Bose–Hubbard model on the triangular tube at fixed chemical potential: moment bootstrap

Each site of the infinite triangular tube (three legs, joined by a triangle of rungs at every step) holds any number of bosons, n = b†b. A site has 2 leg bonds and 2 rung bonds.
H = −Σ_leg (b_i†b_j + h.c.) − ½ Σ_rung (b_i†b_j + h.c.) + (3/2) Σ n_i(n_i − 1) + ½ Σ n_i.
Bound e, the lowest energy per site over all particle numbers.

Bounds and proved ranges are rounded outwards (lower ends down, upper ends up). Gaps come from the rounded bounds.

For a first lower bound, dropping (b_i − b_j)†(b_i − b_j) ≥ 0 from every bond leaves (3/2)n(n − 1) − (5/2)n on each site. For n = 0, 1, 2, … this convex function starts 0, −5/2, −2, 3/2, so e ≥ −5/2.

Trial states give the upper bounds −1.3843 from a mean-field product with ⟨n⟩ = 1.05 and |⟨b⟩| = 0.98; −1.4127 from a product of clusters of 4 sites; −1.4234, −1.4432, −1.4525 and −1.4527 from matrix-product states of bond dimension 2, 4, 8 and 12.

The bootstrap works with the moments of a large periodic lattice's ground state, which stays a ground state when averaged over the space group, complex conjugation and the global phase. Let 1 be a neighbour of site 0 across a leg bond and 2 be a neighbour across a rung bond, and average over the choices. Then
e = ½⟨n⟩ + (3/2)⟨b†²b²⟩ − 2⟨b₀†b₁⟩ − ⟨b₀†b₂⟩.
Minimizing this under constraints that the ground state obeys gives a lower bound. For any operators O, the matrix ⟨O†O′⟩ is positive (positivity), and ⟨[H, O]⟩ = 0 (stationarity). As no O can lower the energy, the matrix G(O, O′) = ½⟨O†[H, O′] + O′†[H, O]⟩ is positive too (stability). For example,
G(b, b) = −½⟨n⟩ − 3⟨b†²b²⟩ + 2⟨b₀†b₁⟩ + ⟨b₀†b₂⟩
G(b†, b†) = 1/2 + (13/2)⟨n⟩ + 3⟨b†²b²⟩ − 2⟨b₀†b₁⟩ − ⟨b₀†b₂⟩
G(n, n) = 2⟨b₀†b₁⟩ + ⟨b₀†b₂⟩
G(b², b²) = −4⟨b†²b²⟩ − 6⟨b†³b³⟩ + 4⟨b₀†²b₀b₁⟩ + 2⟨b₀†²b₀b₂⟩
G(b†b², b†b²) = −(7/2)⟨b†²b²⟩ − (19/2)⟨b†³b³⟩ − 3⟨b†⁴b⁴⟩ + 4⟨b₀†²b₀b₁⟩ + 2⟨b₀†²b₀b₂⟩ + 2⟨b₀†³b₀²b₁⟩ + ⟨b₀†³b₀²b₂⟩
G(b†², b†²) = 8 + 52⟨n⟩ + 40⟨b†²b²⟩ + 6⟨b†³b³⟩ − 8⟨b₀†b₁⟩ − 4⟨b₀†b₂⟩ − 4⟨b₀†²b₀b₁⟩ − 2⟨b₀†²b₀b₂⟩
G(b, b†b²) = −(7/2)⟨b†²b²⟩ − 3⟨b†³b³⟩ + 2⟨b₀†²b₀b₁⟩ + ⟨b₀†²b₀b₂⟩

The first rung is positivity for the operators 1, b₀², b₀³, and b, b† and n on site 0 and its 4 neighbours. Later rungs add stationarity and stability, which grow with the moments in use, and these groups of operators with their adjoints (not counting any that the first rung has):
hops (8 operators): b_i†b_j, n_j on bonds at site 0
far (48 operators): b within five steps
two-step (24 operators): b_i†b_k for two-step paths that contain site 0, other than the hops
cubics (42 operators): b_i, n_i b_i, n_i b_j, b_i†b_j² on the hops' bonds
pairs (17 operators): b_i², b_i b_j there
quartics (25 operators): b_i†²b_i², b_i†²b_i b_j, n_i n_j there
integers: ⟨O†(n₀ − m)(n₀ − m − 1)O′⟩ is positive, for m = 0…3 and O of degree 2 or less
Each dual certificate is checked in interval arithmetic. Its residual is controlled by a priori bounds ⟨b†ᵏbᵏ⟩ ≤ 1.9, 1.9, 2.6, 4.1, … for k = 1, 2, …, which follow from G(bᵏ, bᵏ) ≥ 0.

Each row keeps the earlier constraints. Where there was a choice, the first column shows the gap that each candidate would leave, and the best was taken. Gaps to −1.4527 are relative to the size of the best trial state's hopping energy, which is 2.98.
gap if added | added | moments | largest matrix | e ≥ | gap | seconds (other candidates excluded)
– | first rung | 11 | 6 | −2.6667 | 41% | 0.03
– | stationarity and stability | 17 | 6 | −2.6667 | 41% | 0.02
hops 7.6%, far 41%, two-step 16%, cubics 9.1%, pairs 41%, quartics 33%, integers 35% | hops | 78 | 14 | −1.6804 | 7.6% | 0.06
far 7.5%, two-step 5.2%, cubics 4.7%, pairs 6.1%, quartics 4.4%, integers 7.6% | quartics | 190 | 39 | −1.5826 | 4.4% | 0.1
far 4.3%, two-step 2.4%, cubics 3.9%, pairs 4.4%, integers 4.2% | two-step | 360 | 63 | −1.5232 | 2.4% | 0.4
far 2.2%, cubics 2.0%, pairs 2.2%, integers 2.4% | cubics | 537 | 63 | −1.5120 | 2.0% | 1
far 1.3%, pairs 2.0%, integers 2.0% | far | 902 | 63 | −1.4904 | 1.3% | 4
pairs 1.3%, integers 1.3% | integers | 920 | 63 | −1.4900 | 1.3% | 5
– | pairs | 920 | 63 | −1.4897 | 1.2% | 5
The last rung has 119 stationarity equations. Its gap is 4.7%* without quartics, 4.0% without stability, 2.1% without two-step, 2.0% without cubics, 2.0% without far, 1.8% without hops, 1.3% without stationarity, 1.3% without integers and 1.3% without pairs. An asterisk means that the solver stalled short of the optimum, and the entry is the best that was certified with those constraints or some of them.

Some optimal moments of the first and last rungs follow. They are uncertified, and quantities at an optimum use their unrounded values. Extremizing a moment on the last rung, with the energy held below the best trial state's, proves a range for it. A dash marks a first-rung moment that isn't in e, or a range that wasn't calculated.
moment | first rung | last rung | proved range
⟨n⟩ | 1.33 | 1.08 | 1.01 to 1.15
⟨b†²b²⟩ | 0.44 | 0.65 | 0.55 to 0.75
⟨b₀†b₁⟩ | 1.33 | 1.00 | 0.93 to 1.06
⟨b₀†b₂⟩ | 1.333 | 0.988 | –
⟨n₀n₁⟩ | – | 1.063 | –
⟨b†³b³⟩ | – | 0.213 | –
At the last optimum, G(b, b†b²)² ≤ G(b, b) G(b†b², b†b²) reads 0.527² ≤ 0.522 × 1.36. The density is strictly between 1 and 2, which excludes a Mott insulator of integer filling. Maximizing e under the same constraints, with no trial state, gives e ≤ −0.0805. In all, −1.4897 ≤ e ≤ −1.4527. Fitted to the last rung's moments, the operator A ≈ b₀ + 0.47n₀b₀ − 0.44 Σ_leg b_j − 0.21 Σ_rung b_j + 0.02n₀ Σ_leg b_j + 0.011n₀ Σ_rung b_j − 0.054 Σ_leg n_j b_j − 0.029 Σ_rung n_j b_j has ⟨A†A⟩ = 0.0010 before rounding, against 1.1 for its first term alone, so its square is a nearly tight constraint.

With stationarity, stability, hops, quartics and two-step added, at other chemical potentials:
coefficient of Σ n | e ≥ | trial state's e | ⟨n⟩
2 | −0.307 | −0.266 | 0.33 to 0.63
5/4 | −0.812 | −0.750 | 0.59 to 0.92
−1/4 | −2.441 | −2.360 | 1.11 to 1.47
−1 | −3.559 | −3.467 | 1.36 to 1.74